Anticommuting sets for the transverse-field Ising model on an infinite decorated chain of three sites per cell

Each site has a spin ½ with Pauli matrices X, Y, Z, and a string is a product of these. H is the sum of h over all shifts of the site numbers by multiples of 3. Enclose the ground-state energy per cell, e₀, for
  (a) h = −2Z₁Z₂ − 3Z₁Z₃ − 3Z₂Z₃ − 3Z₂Z₅ − 3Z₂Z₆ − 2Z₃Z₆ − 3X₁ − 3X₂ − 5X₃
  (b) h = −2Z₁Z₂ + Z₁Z₃ − 2Z₂Z₃ − 2Z₂Z₅ + Z₂Z₆ + Z₃Z₆ − 4X₁ − X₂ − 3X₃
  (c) h = −Z₁Z₂ − 3Z₁Z₃ − Z₂Z₃ − 3Z₂Z₅ − 3Z₂Z₆ − 3Z₃Z₆ − 4X₁ − 4X₂ − 4X₃

Bounds are rounded outwards (lower ones down, upper ones up). Percentages come from the rounded numbers as printed.

(a) Giving each term its own lowest eigenvalue, e₀ ≥ −27. After averaging the state over shifts, a string and its shifts have the same mean. These terms anticommute:
  Z₁Z₂ with X₁, X₂
  Z₁Z₃ with X₁, X₃
  Z₂Z₃ with X₂, X₃
  Z₂Z₅ with X₂, X₅
  Z₂Z₆ with X₂, X₆
  Z₃Z₆ with X₃, X₆
A sum Σ aP of mutually anticommuting strings squares to Σ a², so it is at least −√(Σ a²). Splitting the terms into such groups,
  −3X₁ − 3Z₁Z₃ ≥ −√(9 + 9) = −3√2
  −3X₂ − 3Z₂Z₃ ≥ −√(9 + 9) = −3√2
  −5X₆ − 3Z₂Z₆ ≥ −√(25 + 9) = −√34
  −2Z₁Z₂ − 3Z₂Z₅ − 2Z₃Z₆ ≥ −7 (term by term)
and e₀ ≥ −7 − 6√2 − √34 ≥ −21.3163.

Putting a = ⟨P⟩ gives Σ⟨P⟩² ≤ 1 on any such set. These inequalities can be added with weights, even where the sets overlap. The weighted sets
  2 × {Z₁Z₂, X₁}
  2 × {Z₁Z₃, X₁}
  1 × {Z₁Z₃, X₃}
  3 × {Z₂Z₃, X₃}
  3 × {Z₂Z₅, X₂}
  1 × {Z₂Z₆, X₂}
  2 × {Z₂Z₆, X₆}
  2 × {Z₃Z₆, X₃}
add up to 2⟨Z₁Z₂⟩² + 3⟨Z₁Z₃⟩² + 3⟨Z₂Z₃⟩² + 3⟨Z₂Z₅⟩² + 3⟨Z₂Z₆⟩² + 2⟨Z₃Z₆⟩² + 4⟨X₁⟩² + 4⟨X₂⟩² + 8⟨X₃⟩² ≤ 16. By Cauchy–Schwarz, with each squared coupling divided by its coefficient in that sum,
  ⟨h⟩² ≤ 16·(4/2 + 9/3 + 9/3 + 9/3 + 9/3 + 4/2 + 9/4 + 9/4 + 25/8) = 378,
so e₀ ≥ −3√42 ≥ −19.4423.

For an upper bound, take these blocks side by side (unnormalized, with Z = 1 on ↑), repeated every three sites:
  3|↑⟩ + |↓⟩ on site 1, with ⟨X₁⟩ = 3/5, ⟨Z₁⟩ = 4/5
  7|↑⟩ + |↓⟩ on site 2, with ⟨X₂⟩ = 7/25, ⟨Z₂⟩ = 24/25
  5|↑⟩ + |↓⟩ on site 3, with ⟨X₃⟩ = 5/13, ⟨Z₃⟩ = 12/13
A term's mean is the product of its parts' means in the blocks. This gives ⟨h⟩ = −2·(4/5)·(24/25) − 3·(4/5)·(12/13) − 3·(24/25)·(12/13) − 3·(24/25)·(24/25) − 3·(24/25)·(12/13) − 2·(12/13)·(12/13) − 3·(3/5) − 3·(7/25) − 5·(5/13) ≤ −18.1003.

Hence −19.4423 ≤ e₀ ≤ −18.1003, a gap of 7.4% of the trial energy's depth below the spectrum's mean (at 0). A ring of 12 sites gives −18.161 (uncertified).

(b) Term by term, e₀ ≥ −17. Grouping the terms,
  −4X₁ − 2Z₁Z₂ ≥ −√(16 + 4) = −2√5
  −X₂ − 2Z₂Z₅ ≥ −√(1 + 4) = −√5
  −3X₃ − 2Z₂Z₃ ≥ −√(9 + 4) = −√13
  Z₁Z₃ + Z₂Z₆ + Z₃Z₆ ≥ −3 (term by term)
and e₀ ≥ −3 − 3√5 − √13 ≥ −13.3138.

The weighted sets
  8 × {Z₁Z₂, X₁}
  4 × {Z₁Z₃, X₁}
  6 × {Z₂Z₃, X₃}
  5 × {Z₂Z₅, X₂}
  3 × {Z₂Z₆, X₆}
  3 × {Z₃Z₆, X₃}
add up to 8⟨Z₁Z₂⟩² + 4⟨Z₁Z₃⟩² + 6⟨Z₂Z₃⟩² + 5⟨Z₂Z₅⟩² + 3⟨Z₂Z₆⟩² + 3⟨Z₃Z₆⟩² + 12⟨X₁⟩² + 5⟨X₂⟩² + 12⟨X₃⟩² ≤ 29. By Cauchy–Schwarz,
  ⟨h⟩² ≤ 29·(4/8 + 1/4 + 4/6 + 4/5 + 1/3 + 1/3 + 16/12 + 1/5 + 9/12) = 899/6,
so e₀ ≥ −12.2407.

For an upper bound, take the state, repeated every three sites:
  7|↑↑↑⟩ + 7|↑↑↓⟩ + |↑↓↑⟩ + |↑↓↓⟩ + 5|↓↑↑⟩ + 4|↓↑↓⟩ + |↓↓↑⟩ + |↓↓↓⟩ on sites 1, 2 and 3, with ⟨X₁⟩ = 10/11, ⟨X₂⟩ = 46/143, ⟨Z₂⟩ = 135/143, ⟨X₃⟩ = 142/143, ⟨Z₃⟩ = ⟨Z₂Z₃⟩ = 9/143, ⟨Z₁Z₂⟩ = 57/143, ⟨Z₁Z₃⟩ = −9/143
This gives ⟨h⟩ = −2·(57/143) − 9/143 − 2·(9/143) − 2·(135/143)·(135/143) + (135/143)·(9/143) + (9/143)·(9/143) − 4·(10/11) − 46/143 − 3·(142/143) ≤ −9.6421.

Hence −12.2407 ≤ e₀ ≤ −9.6421, a gap of 27% of the trial energy's depth below the spectrum's mean (at 0). A ring of 12 sites gives −9.786.

(c) Term by term, e₀ ≥ −26. Grouping the terms,
  −4X₁ − 3Z₁Z₃ ≥ −√(16 + 9) = −5
  −4X₂ − 3Z₂Z₅ ≥ −√(16 + 9) = −5
  −4X₃ − 3Z₃Z₆ ≥ −√(16 + 9) = −5
  −Z₁Z₂ − Z₂Z₃ − 3Z₂Z₆ ≥ −5 (term by term)
and e₀ ≥ −20.

The weighted sets
  1 × {Z₁Z₂, X₁}
  3 × {Z₁Z₃, X₁}
  1 × {Z₂Z₃, X₃}
  3 × {Z₂Z₅, X₂}
  2 × {Z₂Z₆, X₂}
  1 × {Z₂Z₆, X₆}
  3 × {Z₃Z₆, X₃}
add up to ⟨Z₁Z₂⟩² + 3⟨Z₁Z₃⟩² + ⟨Z₂Z₃⟩² + 3⟨Z₂Z₅⟩² + 3⟨Z₂Z₆⟩² + 3⟨Z₃Z₆⟩² + 4⟨X₁⟩² + 5⟨X₂⟩² + 5⟨X₃⟩² ≤ 14. By Cauchy–Schwarz,
  ⟨h⟩² ≤ 14·(1 + 9/3 + 1 + 9/3 + 9/3 + 9/3 + 16/4 + 16/5 + 16/5) = 1708/5,
so e₀ ≥ −18.4825.

For an upper bound, take these blocks side by side, repeated every three sites:
  2|↑⟩ + |↓⟩ on site 1, with ⟨X₁⟩ = 4/5, ⟨Z₁⟩ = 3/5
  5|↑⟩ + |↓⟩ on site 2, with ⟨X₂⟩ = 5/13, ⟨Z₂⟩ = 12/13
  6|↑⟩ + |↓⟩ on site 3, with ⟨X₃⟩ = 12/37, ⟨Z₃⟩ = 35/37
This gives ⟨h⟩ = −(3/5)·(12/13) − 3·(3/5)·(35/37) − (12/13)·(35/37) − 3·(12/13)·(12/13) − 3·(12/13)·(35/37) − 3·(35/37)·(35/37) − 4·(4/5) − 4·(5/13) − 4·(12/37) ≤ −17.0256.

Hence −18.4825 ≤ e₀ ≤ −17.0256, a gap of 8.6% of the trial energy's depth below the spectrum's mean (at 0). A ring of 12 sites gives −17.103.